Closed-form bounds for an open chain of 15 sites in the Hubbard model

The 15 sites have one orbital each, and the 14 bonds are 1–2–…–15. The Hamiltonian is H = −t Σ hᵢⱼ + U Σ nᵢ↑nᵢ↓, where hᵢⱼ = Σσ (c†ᵢσ cⱼσ + h.c.) hops along a bond. Here t = 1 and U = 3, so energies are in units of t.

We bracket E₀, the lowest energy of this finite lattice model with 15 electrons, from the bond graph and its spectrum. Working figures are rounded, while bounds come from interval arithmetic.

Bounds are rounded outwards (lower ones down, upper ones up), and working figures to the nearest. Gaps and percentages come from the printed bounds.

The graph is bipartite, with the eight sites 1, 3, 5, 7, 9, 11, 13 and 15 on one sublattice and seven on the other, so by Lieb's theorem the ground state has spin 1/2. Its adjacency matrix A has one zero eigenvalue, and the others are ±x, where y = x² solves y⁷ − 14y⁶ + 78y⁵ − 220y⁴ + 330y³ − 252y² + 84y − 8 = 0. So x = 1.9616, 1.8478, 1.6629, 1.4142, 1.1111, 0.7654 and 0.3902. Dropping the repulsion gives E₀ ≥ −2Σx ≥ −18.307.

At half filling the repulsion equals 1.5Σ(nᵢ − 1)². Shared equally among each site's bonds, it leaves 14 dimers, whose lowest states are singlets at w/2 − √(w²/4 + 4), with w the mean of 3/degree over the two ends.

degrees | bonds | w | energy ≥
1 and 2 | 2 | 9/4 | −1.1697
2 and 2 | 12 | 3/2 | −1.3861

These add up to −18.9726, worse than dropping the repulsion. Give each site all of its repulsion and half of each hop. Its d neighbours act as one orbital with hopping √d/2, so that star's lowest energy is 0.75 − √(0.5625 + d). With two of degree 1 and 13 of degree 2, E₀ ≥ −2×0.5000 − 13×0.8508 = −12.0604.

Langer and Mattis's bound splits H − 11.25 by spin, into two copies of Tσ + 0.75Σsᵢ(nᵢσ − ½), where Tσ is one spin's hopping and sᵢ = 2nᵢ,−σ − 1 = ±1 is conserved. With s the diagonal matrix of those signs, each is at least −½tr√(A² + 0.5625 − 0.75(As + sA)). Changing sign on one sublattice reverses only the last term, so by concavity it can be dropped:
E₀ ≥ 11.25 − tr√(A² + 0.5625) ≈ 11.25 − 2(2.1001 + 1.9942 + 1.8242 + 1.6008 + 1.3405 + 1.0716 + 0.8454) − 0.75 = −11.0536, and the certified bound is E₀ ≥ −11.054.

For upper bounds, let the two spins fill the negative levels of −A with opposite staggered potentials ±Δ. At Δ = 1, with ω = √(x² + Δ²), each eigenvalue ±x contributes −x²/ω to the hopping energy and Δ/ω to the total staggered moment.

x | eigenvalues | ω | x²/ω | Δ/ω
1.9616 | 2 | 2.2018 | 1.7476 | 0.4542
1.8478 | 2 | 2.1010 | 1.6251 | 0.4760
1.6629 | 2 | 1.9404 | 1.4251 | 0.5154
1.4142 | 2 | 1.7320 | 1.1547 | 0.5774
1.1111 | 2 | 1.4948 | 0.8259 | 0.6690
0.7654 | 2 | 1.2593 | 0.4652 | 0.7941
0.3902 | 2 | 1.0734 | 0.1418 | 0.9316
0.0000 | 1 | 1.0000 | 0.0000 | 1.0000

The hopping energy is −14.7708, and the moment per site is m = 0.65569. Each site's double occupancy is (1 − mᵢ²)/4, and uneven moments only lower the total, so this spin-density wave's repulsion is at most 11.25(1 − m²) ≈ 6.4133, and E₀ ≤ −8.357. A self-consistent unrestricted determinant reaches −8.386, with |n↑ − n↓| = 0.78 (1, 15), 0.63 (3, 13), 0.62 (4, 5, 6, 7, 8, 9, 10, 11, 12) and 0.60 (2, 14) on the sites in brackets.

A product of singlets puts the two-electron ground state on 2–3, 4–5, 6–7, 8–9, 10–11, 12–13 and 14–15 (1.5 − √6.25 = −1.0000 each), and leaves one electron on site 1. The other seven bonds average to zero, so E₀ ≤ −7.000.

With the unrestricted determinant, −11.054 ≤ E₀ ≤ −8.386, a gap of 32% of that state's binding energy from separate sites. Redoing the closed-form constructions at other U gives:

U | E₀ ≥ | ≤ spin-density wave | ≤ product of singlets | gap to the best of these
0.5 | −16.667 | −16.439 | −12.358 | 1.4%
1 | −15.235 | −14.587 | −10.930 | 4.4%
2 | −12.884 | −11.052 | −8.652 | 17%
4 | −9.606 | −6.575 | −5.798 | 46%
8 | −6.084 | −3.445 | −3.304 | 77%
16 | −3.358 | −1.743 | −1.723 | 93%